Lowest level of an undecomino with attractive walls

A B C ·
D E F G
H I J K

In the union of these 11 unit squares, a particle has the energy ∫|∇ψ|² + ∮αψ², so that ∂ψ/∂n + αψ = 0 on the boundary. Here α = −1 on every wall. Bound the lowest eigenvalue λ, in the continuum. Then bound the probabilities of some well-occupied squares.

Bounds, including those on probabilities, are rounded outwards (lower ones down, upper ones up). Gaps and the probabilities' ranges come from the printed bounds.

A constant ψ gives λ ≤ (−1×14)/11 = −14/11. Along a straight run of squares, the energy per unit probability is at least the lowest level of an interval with the same length and end coefficients.

direction | runs | length | α at the ends | level ≥
along x | ABC | 3 | −1, −1 | −1.1691
along x | DEFG, HIJK | 4 | −1, −1 | −1.0665
along y | ADH, BEI, CFJ | 3 | −1, −1 | −1.1691
along y | GK | 2 | −1, −1 | −1.4393

No square's two runs are cheaper than G's, so slicing gives λ ≥ −2.5058.

From above, try a piecewise bilinear ψ with these corner values:

 5  2  3  7  ·
 2  1  1  4 13
 2  1  1  3  7
 5  2  2  5 14

Summed over A to K, ∫|∇ψ|² = (52 + 16 + 112 + 6 + 0 + 40 + 352 + 52 + 6 + 52 + 400)/6 = 544/3 and ∫ψ² = (250 + 118 + 562 + 84 + 36 + 202 + 1810 + 250 + 84 + 298 + 2086)/36 = 1445/9. The integral of ψ² is 530 where α = −1. So λ ≤ −3138/1445 ≤ −2.171.

Hersch's method gives each shared edge its own number p, and adds p∫ψ² over that edge to the energy on one side and −p∫ψ² on the other, which changes nothing in total. Each square then separates into intervals with these Robin coefficients at their ends (α at walls), and λ is at least the lowest square's level. The table gives each interval's two coefficients and its ground state, with rounded constants and coordinates measured within the square, and adds up the exact levels, each rounded down.

square | x ends: ground state | y ends: ground state | level ≥
A | (−1, 0.386): cosh(1.11(1−x) + 0.36) | (0.549, −1): cosh(1.08y + 0.56) | −1.2340 − 1.1626 = −2.3966
B | (−0.386, −0.705): cosh(1.11x − 0.36) | (0.552, −1): cosh(1.08y + 0.57) | −1.2349 − 1.1614 = −2.3963
C | (0.705, −1): cosh(1.05x + 0.81) | (0.258, −1): cosh(1.14y + 0.23) | −1.1011 − 1.2959 = −2.3970
D | (−1, 0.4): cosh(1.11(1−x) + 0.38) | (−0.518, −0.549): cosh(1.08y − 0.52) | −1.2276 − 1.1694 = −2.3970
E | (−0.4, −0.712): cosh(1.12x − 0.37) | (−0.487, −0.552): cosh(1.07y − 0.49) | −1.2589 − 1.1371 = −2.3960
F | (0.712, −1.354): cosh(1.41x + 0.56) | (−0.138, −0.258): cosh(0.643y − 0.22) | −1.9832 − 0.4136 = −2.3968
G | (1.354, −1): sinh(0.949x + 0.87) | (−0.091, −1): cosh(1.22y − 0.075) | −0.8998 − 1.4968 = −2.3966
H | (−1, 0.414): cosh(1.11(1−x) + 0.39) | (−1, 0.518): cosh(1.08(1−y) + 0.52) | −1.2212 − 1.1756 = −2.3968
I | (−0.414, −0.666): cosh(1.10x − 0.40) | (−1, 0.487): cosh(1.09(1−y) + 0.48) | −1.2077 − 1.1889 = −2.3966
J | (0.666, −0.964): cosh(1.02x + 0.78) | (−1, 0.138): cosh(1.17(1−y) + 0.12) | −1.0366 − 1.3592 = −2.3958
K | (0.964, −1): cosh(1.01x + 1.9) | (−1, 0.091): cosh(1.18(1−y) + 0.077) | −1.0114 − 1.3856 = −2.3970

Hence λ ≥ −2.3970, set by C, D and K. Subdividing tightens this. Each row below uses the optimal p on its grid for the lower bound, and Rayleigh–Ritz with piecewise biquadratic functions for the upper one. Graded parts grow as 1:3:5:… from both ends.

parts per side | numbers p | functions | lower | upper | gap/(−upper) | time
1 | 15 | 59 | −2.3967 | −2.3882 | 0.36% | 5 ms
2 equal | 74 | 205 | −2.3938 | −2.3911 | 0.11% | 20 ms
4 graded | 324 | 761 | −2.39243 | −2.39170 | 0.031% | 40 ms
8 graded | 1352 | 2929 | −2.39200 | −2.39180 | 0.0084% | 0.1 s
16 graded | 5520 | 11489 | −2.391870 | −2.391823 | 0.0020% | 0.6 s

Add a potential ±v where the ground state has probability P. As a trial state it gives λ(±v) ≤ λ ± vP, so with λ ≤ −2.391823, Hersch's lower bounds on λ(+v) and λ(−v) confine P.

place | v | λ(+v) ≥ | λ(−v) ≥ | proved range of P | best trial state
K | 0.02 | −2.384547 | −2.399482 | 36.3% to 38.3% | 37.3%
G | 0.02 | −2.385650 | −2.398310 | 30.8% to 32.5% | 31.6%
C | 0.02 | −2.390251 | −2.393626 | 7.8% to 9.1% | 8.5%
J | 0.1 | −2.386654 | −2.397385 | 5.1% to 5.6% | 5.4%